Driven Jaynes–Cummings model: lowest level of a sector

A doublet (σz = ±1, σ₊ = σ₋† = |↑⟩⟨↓|) couples to an untruncated oscillator a. In units of a's quantum,
H = a†a + 0.25σz + 1.5(aσ₊ + a†σ₋) + 1.5(σ₊ + σ₋).
Enclose the lowest energy E among the states that H connects to |0,↓⟩ (no quanta).

Bounds are rounded outwards (lower ones down, upper ones up). Gaps, misses and percentage errors come from the printed numbers.

aσ₊ annihilates |0,↓⟩, and σ₊ and a†σ₋ alternately generate |0,↓⟩, |0,↑⟩, |1,↓⟩, |1,↑⟩, |2,↓⟩, …. In this chain d(n) = ⟨n|H|n⟩ and β(n) = ⟨n−1|H|n⟩², counting sites from 0.
|j,↓⟩: d(2j) = j − 0.25, β(2j) = 2.25j.
|j,↑⟩: d(2j+1) = j + 0.25, β(2j+1) = 2.25.
Thus d = −0.25, 0.25, 0.75, 1.25, 1.75, 2.25, 2.75, 3.25, … and β = 0, 2.25, 2.25, 2.25, 4.5, 2.25, 6.75, 2.25, ….

For any weight q > 0, a link can lower the energy by at most qψ(n)² + (β/q)ψ(n−1)², by a completed square. So H ≥ diag R, with R(n) = d(n) − q(n) − β(n+1)/q(n+1) and q(0) = 0. The weights q(2j) = j and q(2j+1) = 0.9 give
R(2j) = j − 0.25 − j − 2.5 = −2.75,
R(2j+1) = j + 0.25 − 0.9 − 2.25 = j − 2.9.
So R = −2.75, −2.9, −2.75, −1.9, −2.75, … and E ≥ R(1) = −2.9.

Now keep sites 0 to 9 exact. For the tail, q(2j) = 0.9j and q(2j+1) = 1.5 give
R(2j) = j − 0.25 − 0.9j − 1.5 = 0.1j − 1.75,
R(2j+1) = j + 0.25 − 1.5 − 2.5 = j − 3.75.
Beyond site 9, R(n) ≥ R(10) = −1.25 ≥ x = −2.175, so there the pivots of H − x, eliminated inwards by p(n) = d(n) − x − β(n+1)/p(n+1), are at least q(n). From q(10) = 4.5, rounding down:
p(9): 6.425 − 11.25/4.5 → 3.925
p(8): 5.925 − 2.25/3.925 → 5.351
p(7): 5.425 − 9/5.351 → 3.743
p(6): 4.925 − 2.25/3.743 → 4.323
p(5): 4.425 − 6.75/4.323 → 2.863
p(4): 3.925 − 2.25/2.863 → 3.139
p(3): 3.425 − 4.5/3.139 → 1.991
p(2): 2.925 − 2.25/1.991 → 1.794
p(1): 2.425 − 2.25/1.794 → 1.17
p(0): 1.925 − 2.25/1.17 → 0.001
All are positive, so E ≥ −2.175. The state ψ = (39, −50, 42, −32, 21, −11, 7, −3, 1) has Σψ² = 7430 and Σdψ² = −380.25 + 625 + 1323 + 1280 + 771.75 + 272.25 + 134.75 + 29.25 + 3.75 = 4059.5, and the links subtract 2(1950√2.25 + 2100√2.25 + 1344√2.25 + 672√4.5 + 231√2.25 + 77√6.75 + 21√2.25 + 3√9) ≥ 20207.1, so ⟨H⟩ ≤ (4059.5 − 20207.1)/7430 ≤ −2.173.

The coupling lowers the level by S = d(0) − E ≈ 1.92. Each row is a separate certificate, whose pivots keep more digits than the worked ones.
last site kept | lower (pivots) | upper (chain cut there) | gap/S | time
1 | −3.06 | −1.52 | 0.80 | 2 ms
3 | −2.46 | −2.05 | 0.21 | 2 ms
5 | −2.202 | −2.158 | 0.023 | 3 ms
7 | −2.1752 | −2.1729 | 0.0012 | 3 ms
10 | −2.174016 | −2.174001 | 7.8e-6 | 3 ms
13 | −2.174003982 | −2.174003966 | 8.3e-9 | 3 ms

The bound −2.9 misses by 38% of S, of which 34% is ⟨R⟩ − R(1) and 66% the dropped squares. Uncertified, ⟨a†a⟩ ≈ 0.550 and ⟨σz⟩ ≈ −0.019.

Second-order perturbation theory about site 0 gives −0.25 − 2.25/0.5 ≈ −4.750, which is too low by 134% of S. Fourth order adds (2.25/0.5²)(2.25/0.5 − 2.25/1) ≈ 20.250, and the sum, 15.500, is too high by 921% of S.

With the couplings scaled by λ, new round weights, and the miss and S taken from each row's upper bound:
λ | bound from the least R | E | its miss/S
0.25 | −0.5625 | [−0.4813, −0.4812] | 35%
0.5 | −1.063 | [−0.955, −0.954] | 15%
1.5 | −6.28 | [−3.67, −3.66] | 77%
2 | −9.75 | [−5.44, −5.43] | 83%
3 | −21.00 | [−9.79, −9.78] | 118%